Interstitial ordering on the triangular lattice, with V₁, V₂ and W

The infinite triangular lattice consists of the integer points (x, y), with metric R² = x² + xy + y². Each site has an occupation n = 0 or 1, and H = Σ V nᵢnⱼ + Σ W nᵢnⱼnₖ, counting each pair once, with couplings labelled by symmetry class. The particles model guest atoms in one gallery of a layered host, ignoring any lower symmetry of the host. W acts on every image of the straight row (0,0), (1,0), (2,0) (3 per site).

class | R² | example | pairs per site
1 | 1 | (0,0) to (1,0) | 3
2 | 3 | (0,0) to (1,1) | 3

Bound the least energy per site E₀ at each filling θ from 0 to 1, for (V₁, V₂, W) = (4, −3, 1), (10, 2, −1), (10, 1, −1), (8, 4, 1), (10, 2, 1), (10, 3, 1), (20, 2, 1) and (4, 4, −1).

With spatial averages θ = ⟨n⟩, P = ⟨nᵢnⱼ⟩ and T = ⟨nᵢnⱼnₖ⟩, the energy per site is E = 3V₁P₁ + 3V₂P₂ + 3WT. An inequality that holds in every state of a small cluster can be averaged over all the cluster's symmetry images. That makes it a linear constraint on these moments in any configuration, periodic or not. Below, a, b, c, … are the values on a cluster's sites, in order, and brackets give the classes of their pairs. Coexisting domains of two structures attain the chord between their points (θ, E). Kanamori's method proves a chord to be E₀ by writing E minus the chord as a sum of nonnegative terms.

For (4, −3, 1), E = 12P₁ − 9P₂ + 3T. A search of periodic cells suggests these structures, with moments (θ, P₁, P₂, T):
I: the empty lattice; (0, 0, 0, 0); E = 0
II: particles only where x − y ≡ 0 mod 3 (3-site √3×√3 cell); (1/3, 0, 1/3, 0); E = −3
III: vacancies only where x − y ≡ 0 mod 3 (3-site √3×√3 cell); (2/3, 1/3, 2/3, 0); E = −2
IV: the full lattice; (1, 1, 1, 1); E = 6

On the pair a (0,0), b (1,1) [in class 2], L₁ = ⟨b(1−a)⟩ = θ − P₂ ≥ 0.
Chord I–II is exact, as E + 9θ = 9L₁ + 12P₁ + 3T ≥ 0.
On the equilateral triangle a (0,0), b (1,0), c (0,1) [all pairs in class 1], the integer N = a+b+c has ⟨N⟩ = 3θ and ⟨N²⟩ = 3θ + 6P₁, so (N−1)(N−2) ≥ 0 gives L₂ = 1 − 3θ + 3P₁ ≥ 0.
Chord II–III is exact, as E − (3θ − 4) = 9L₁ + 4L₂ + 3T ≥ 0.
On (0,0), (1,0) [in class 1], L₃ = ⟨(1−a)(1−b)⟩ = 1 − 2θ + P₁ ≥ 0.
On (0,0), (1,0), (2,0) [ab, bc in class 1; abc in T], L₄ = ⟨b(1−a)(1−c)⟩ = θ − 2P₁ + T ≥ 0.
Chord III–IV is exact, as E − (24θ − 18) = 9L₁ + 18L₃ + 3L₄ ≥ 0.

So at chemical potential μ the ground state has θ = 1/3 for −9 < μ < 3 and θ = 2/3 for 3 < μ < 24. A linear program at fixed θ also bounds E₀, starting from the range that the one-site moment leaves each term alone (Fréchet's inequalities). At the θ of II and III these already give E₀ ≥ −3 and −2, which they attain. The L add nothing there.

For (10, 2, −1), E = 30P₁ + 6P₂ − 3T. The candidates are:
I: θ = 0, E = 0
V: particles only at (0,0), with periods (2,0), (0,2) (4-site 2×2 cell); (1/4, 0, 0, 0); E = 0
VI: particles only where y ≡ 0 mod 2 (2-site cell); (1/2, 1/6, 1/6, 1/6); E = 11/2
VII: vacancies only at (0,0), with periods (2,0), (0,2) (4-site 2×2 cell); (3/4, 1/2, 1/2, 1/2); E = 33/2
IV: θ = 1, E = 33

On the sites of L₄, ⟨ab(1−c) + bc(1−a)⟩ = 2P₁ − 2T, so L₅ = P₁ − T ≥ 0.
Chord I–V is exact, as E = 3L₅ + 27P₁ + 6P₂ ≥ 0.
On the centred triangle a (1,−1), b (−1,0), c (0,0), d (0,1) [ac, bc, cd in class 1; ab, ad, bd in 2], N = a+b+c+d has ⟨N⟩ = 4θ and ⟨N²⟩ = 4θ + 6P₁ + 6P₂, so (N−1)(N−2) ≥ 0 gives L₆ = 1 − 4θ + 3P₁ + 3P₂ ≥ 0.
On the rhombus a (0,0), b (1,0), c (0,1), d (1,1) [ab, ac, bc, bd, cd in 1; ad in 2], N = a+b+c+d has ⟨N⟩ = 4θ and ⟨N²⟩ = 4θ + 10P₁ + 2P₂, so (N−1)(N−2) ≥ 0 gives L₇ = 1 − 4θ + 5P₁ + P₂ ≥ 0.
Chord V–VI is exact, as E − (22θ − 11/2) = 3L₅ + (1/4)L₆ + (21/4)L₇ ≥ 0.
On the sites of L₆, N = a+b+c+d has ⟨N⟩ = 4θ and ⟨N²⟩ = 4θ + 6P₁ + 6P₂, so (N−2)(N−3) ≥ 0 gives L₈ = 3 − 8θ + 3P₁ + 3P₂ ≥ 0.
On the sites of L₇, N = a+b+c+d has ⟨N⟩ = 4θ and ⟨N²⟩ = 4θ + 10P₁ + 2P₂, so (N−2)(N−3) ≥ 0 gives L₉ = 3 − 8θ + 5P₁ + P₂ ≥ 0.
Chord VI–VII is exact, as E − (44θ − 33/2) = 3L₅ + (1/4)L₈ + (21/4)L₉ ≥ 0.
On the sites of L₁, L₁₀ = ⟨(1−a)(1−b)⟩ = 1 − 2θ + P₂ ≥ 0.
Chord VII–IV is exact, as E − (66θ − 33) = 27L₃ + 3L₅ + 6L₁₀ ≥ 0.
So θ = 1/4 for 0 < μ < 22, θ = 1/2 for 22 < μ < 44 and θ = 3/4 for 44 < μ < 66. At θ = 1/2 the linear program's bound, with Fréchet's inequalities always kept, drops from 11/2 to 9/2 without L₅. No other single L matters there.

For (10, 1, −1), E = 30P₁ + 3P₂ − 3T. The candidates are:
I: θ = 0, E = 0
V: θ = 1/4, E = 0
II: θ = 1/3, E = 1
VI: θ = 1/2, E = 5
VII: θ = 3/4, E = 15
IV: θ = 1, E = 30

Chord I–V is exact, as E = 3L₅ + 27P₁ + 3P₂ ≥ 0.
Chord V–II is exact, as E − (12θ − 3) = 3L₅ + 3L₇ + 12P₁ ≥ 0.
Chord II–VI is exact, as E − (24θ − 7) = 4L₂ + 3L₅ + 3L₇ ≥ 0.
On a (0,0), b (1,0), c (2,0), d (0,1), e (1,1), add these lines, whose means follow the arrows:
  −(a + c) − 2(b + d + e) → −8θ
  ab + ad + bc + bd + be + ce + de → 7P₁
  −abc → −T
Over 2⁵ states the least sum is −3, so L₁₁ = 3 − 8θ + 7P₁ − T ≥ 0.
Chord VI–VII is exact, as E − (40θ − 15) = (1/2)L₈ + (3/2)L₉ + 3L₁₁ ≥ 0.
Chord VII–IV is exact, as E − (60θ − 30) = 27L₃ + 3L₅ + 3L₁₀ ≥ 0.
So θ = 1/4 for 0 < μ < 12, θ = 1/3 for 12 < μ < 24, θ = 1/2 for 24 < μ < 40 and θ = 3/4 for 40 < μ < 60.

For (8, 4, 1), E = 24P₁ + 12P₂ + 3T. The candidates are:
I: θ = 0, E = 0
V: θ = 1/4, E = 0
VIII: particles only where 2x − y ≡ 0, 2 mod 6 (6-site cell); (1/3, 1/18, 1/18, 0); E = 2
VI: θ = 1/2, E = 13/2
IX: vacancies only where 4x − y ≡ 0, 2, 4, 7 mod 10 (10-site cell); (3/5, 3/10, 3/10, 1/5); E = 57/5
VII: θ = 3/4, E = 39/2
X: vacancies only where 2x − y ≡ 0 mod 7 (7-site √7×√7 cell); (6/7, 5/7, 5/7, 4/7); E = 192/7
IV: θ = 1, E = 39

Chord I–V is exact, as E = 24P₁ + 12P₂ + 3T ≥ 0.
Chord V–VIII is exact, as E − (24θ − 6) = 3L₆ + 3L₇ + 3T ≥ 0.
On the centred hexagon a (1,0), b (2,0), c (0,1), d (1,1), e (2,1), f (0,2), g (1,2), add:
  −2(a + b + c + e + f + g) − 3d → −15θ
  ab + ac + ad + bd + be + cd + cf + de + df + dg + eg + fg → 12P₁
  ae + af + bc + bg + cg + ef → 6P₂
  adg + bdf + cde → 3T
Over 2⁷ states the least sum is −4, so L₁₂ = 4 − 15θ + 12P₁ + 6P₂ + 3T ≥ 0.
Chord VIII–VI is exact, as E − (27θ − 7) = (3/2)L₆ + (3/2)L₇ + L₁₂ ≥ 0.
On the sites of L₁₂, add:
  −4(a + b + c + e + f + g) − 9d → −33θ
  2(ad + bd + cd + de + df + dg) + ab + ac + be + cf + eg + fg → 18P₁
  ae + af + bc + bg + cg + ef → 6P₂
  adg + bdf + cde → 3T
Over 2⁷ states the least sum is −12, so L₁₃ = 4 − 11θ + 6P₁ + 2P₂ + T ≥ 0.
Chord VI–IX is exact, as E − (49θ − 18) = 2L₈ + 3L₁₃ ≥ 0.
On the sites of L₁₂, add:
  −4(a + b + c + e + f + g) − 6d → −30θ
  ab + ac + ad + bd + be + cd + cf + de + df + dg + eg + fg → 12P₁
  ae + af + bc + bg + cg + ef → 6P₂
  adg + bdf + cde → 3T
Over 2⁷ states the least sum is −12, so L₁₄ = 4 − 10θ + 4P₁ + 2P₂ + T ≥ 0.
Chord IX–VII is exact, as E − (54θ − 21) = (3/2)L₈ + (3/2)L₉ + 3L₁₄ ≥ 0.
On the sites of L₁₂, add:
  −2d − 4(a + b + c + e + f + g) → −26θ
  ab + ac + be + cf + eg + fg → 6P₁
  ae + af + bc + bg + cg + ef → 6P₂
  adg + bdf + cde → 3T
Over 2⁷ states the least sum is −12, so L₁₅ = 12 − 26θ + 6P₁ + 6P₂ + 3T ≥ 0.
Chord VII–X is exact, as E − (74θ − 36) = 18L₃ + 6L₁₀ + L₁₅ ≥ 0.
Chord X–IV is exact, as E − (81θ − 42) = 30L₃ + 3L₄ + 12L₁₀ ≥ 0.
So θ = 1/4 for 0 < μ < 24, θ = 1/3 for 24 < μ < 27, θ = 1/2 for 27 < μ < 49, θ = 3/5 for 49 < μ < 54, θ = 3/4 for 54 < μ < 74 and θ = 6/7 for 74 < μ < 81.

For (10, 2, 1), E = 30P₁ + 6P₂ + 3T. The candidates are:
I: θ = 0, E = 0
V: θ = 1/4, E = 0
XI: particles only where x − y ≡ 0, 2 mod 5 (5-site cell); (2/5, 1/15, 4/15, 0); E = 18/5
VI: θ = 1/2, E = 13/2
III: θ = 2/3, E = 14
VII: θ = 3/4, E = 39/2
X: θ = 6/7, E = 192/7
IV: θ = 1, E = 39

Chord I–V is exact, as E = 30P₁ + 6P₂ + 3T ≥ 0.
Chord V–XI is exact, as E − (24θ − 6) = 6L₇ + 3T ≥ 0.
On the sites of L₁₂, add:
  −3(a + b + c + e + f + g) − 5d → −23θ
  2(ab + ac + ad + bd + be + cd + cf + de + df + dg + eg + fg) → 24P₁
  ae + af + bc + bg + cg + ef → 6P₂
  adg + bdf + cde → 3T
Over 2⁷ states the least sum is −6, so L₁₆ = 6 − 23θ + 24P₁ + 6P₂ + 3T ≥ 0.
Chord XI–VI is exact, as E − (29θ − 8) = 2L₂ + L₁₆ ≥ 0.
Chord VI–III is exact, as E − (45θ − 16) = 4L₂ + 3L₁₃ ≥ 0.
Chord III–VII is exact, as E − (66θ − 30) = 18L₃ + 3L₁₄ ≥ 0.
Chord VII–X is exact, as E − (74θ − 36) = 24L₃ + L₁₅ ≥ 0.
Chord X–IV is exact, as E − (81θ − 42) = 36L₃ + 3L₄ + 6L₁₀ ≥ 0.
So θ = 1/4 for 0 < μ < 24, θ = 2/5 for 24 < μ < 29, θ = 1/2 for 29 < μ < 45, θ = 2/3 for 45 < μ < 66, θ = 3/4 for 66 < μ < 74 and θ = 6/7 for 74 < μ < 81.

For (10, 3, 1), E = 30P₁ + 9P₂ + 3T. The candidates are:
I: θ = 0, E = 0
V: θ = 1/4, E = 0
VIII: θ = 1/3, E = 13/6
VI: θ = 1/2, E = 7
IX: θ = 3/5, E = 123/10
III: θ = 2/3, E = 16
VII: θ = 3/4, E = 21
X: θ = 6/7, E = 207/7
IV: θ = 1, E = 42

Chord I–V is exact, as E = 30P₁ + 9P₂ + 3T ≥ 0.
Chord V–VIII is exact, as E − (26θ − 13/2) = (5/4)L₆ + (21/4)L₇ + 3T ≥ 0.
Chord VIII–VI is exact, as E − (29θ − 15/2) = 3L₇ + (3/4)L₁₂ + (1/4)L₁₆ ≥ 0.
Chord VI–IX is exact, as E − (53θ − 39/2) = (1/4)L₈ + (9/4)L₉ + 3L₁₃ ≥ 0.
Chord IX–III is exact, as E − ((111/2)θ − 21) = 3L₉ + (3/2)L₁₃ + (3/2)L₁₄ ≥ 0.
Chord III–VII is exact, as E − (60θ − 24) = (3/2)L₃ + (3/2)L₁₁ + (9/2)L₁₄ ≥ 0.
Chord VII–X is exact, as E − (80θ − 39) = 24L₃ + 3L₁₀ + L₁₅ ≥ 0.
Chord X–IV is exact, as E − (87θ − 45) = 36L₃ + 3L₄ + 9L₁₀ ≥ 0.
So θ = 1/4 for 0 < μ < 26, θ = 1/3 for 26 < μ < 29, θ = 1/2 for 29 < μ < 53, θ = 3/5 for 53 < μ < 111/2, θ = 2/3 for 111/2 < μ < 60, θ = 3/4 for 60 < μ < 80 and θ = 6/7 for 80 < μ < 87.

For (20, 2, 1), E = 60P₁ + 6P₂ + 3T. The candidates are:
I: θ = 0, E = 0
V: θ = 1/4, E = 0
II: θ = 1/3, E = 2
XI: θ = 2/5, E = 28/5
VI: θ = 1/2, E = 23/2
III: θ = 2/3, E = 24
VII: θ = 3/4, E = 69/2
X: θ = 6/7, E = 342/7
IV: θ = 1, E = 69

Chord I–V is exact, as E = 60P₁ + 6P₂ + 3T ≥ 0.
Chord V–II is exact, as E − (24θ − 6) = 6L₇ + 30P₁ + 3T ≥ 0.
Chord II–XI is exact, as E − (54θ − 16) = 10L₂ + 6L₇ + 3T ≥ 0.
Chord XI–VI is exact, as E − (59θ − 18) = 12L₂ + L₁₆ ≥ 0.
Chord VI–III is exact, as E − (75θ − 26) = 14L₂ + 3L₁₃ ≥ 0.
Chord III–VII is exact, as E − (126θ − 60) = 48L₃ + 3L₁₄ ≥ 0.
Chord VII–X is exact, as E − (134θ − 66) = 54L₃ + L₁₅ ≥ 0.
Chord X–IV is exact, as E − (141θ − 72) = 66L₃ + 3L₄ + 6L₁₀ ≥ 0.
So θ = 1/4 for 0 < μ < 24, θ = 1/3 for 24 < μ < 54, θ = 2/5 for 54 < μ < 59, θ = 1/2 for 59 < μ < 75, θ = 2/3 for 75 < μ < 126, θ = 3/4 for 126 < μ < 134 and θ = 6/7 for 134 < μ < 141.

For (4, 4, −1), E = 12P₁ + 12P₂ − 3T. The candidates are:
I: θ = 0, E = 0
V: θ = 1/4, E = 0
XII: particles only where y ≡ 0 mod 3 (3-site cell); (1/3, 1/9, 0, 1/9); E = 1
VI: θ = 1/2, E = 7/2
VII: θ = 3/4, E = 21/2
IV: θ = 1, E = 21

Chord I–V is exact, as E = 3L₅ + 9P₁ + 12P₂ ≥ 0.
Chord V–XII is exact, as E − (12θ − 3) = 3L₅ + 3L₆ + 3P₂ ≥ 0.
On (2,0), (0,1), (1,2) [all pairs in class 2], (a+b+c−1)(a+b+c−2) ≥ 0 gives L₁₇ = 1 − 3θ + 3P₂ ≥ 0.
Chord XII–VI is exact, as E − (15θ − 4) = 3L₅ + 3L₆ + L₁₇ ≥ 0.
On a (1,−1), b (0,0), c (1,0), d (2,0), e (−1,1), f (0,1), g (1,1), k (0,2), add:
  −(a + d + e + k) − 2(c + f) → −8θ
  ac + cd + cf + ef + fk → 5P₁
  ad + af + bg + ce + ck + df + ek → 7P₂
  −(abe + acg + bcd + bfk + dgk + efg) → −6T
Over 2⁸ states the least sum is −3, so L₁₈ = 3 − 8θ + 5P₁ + 7P₂ − 6T ≥ 0.
Chord VI–VII is exact, as E − (28θ − 21/2) = (3/4)L₅ + (25/8)L₈ + (3/8)L₁₈ ≥ 0.
Chord VII–IV is exact, as E − (42θ − 21) = 9L₃ + 3L₅ + 12L₁₀ ≥ 0.
So θ = 1/4 for 0 < μ < 12, θ = 1/3 for 12 < μ < 15, θ = 1/2 for 15 < μ < 28 and θ = 3/4 for 28 < μ < 42.

The searches whose results were kept took 0.9 s.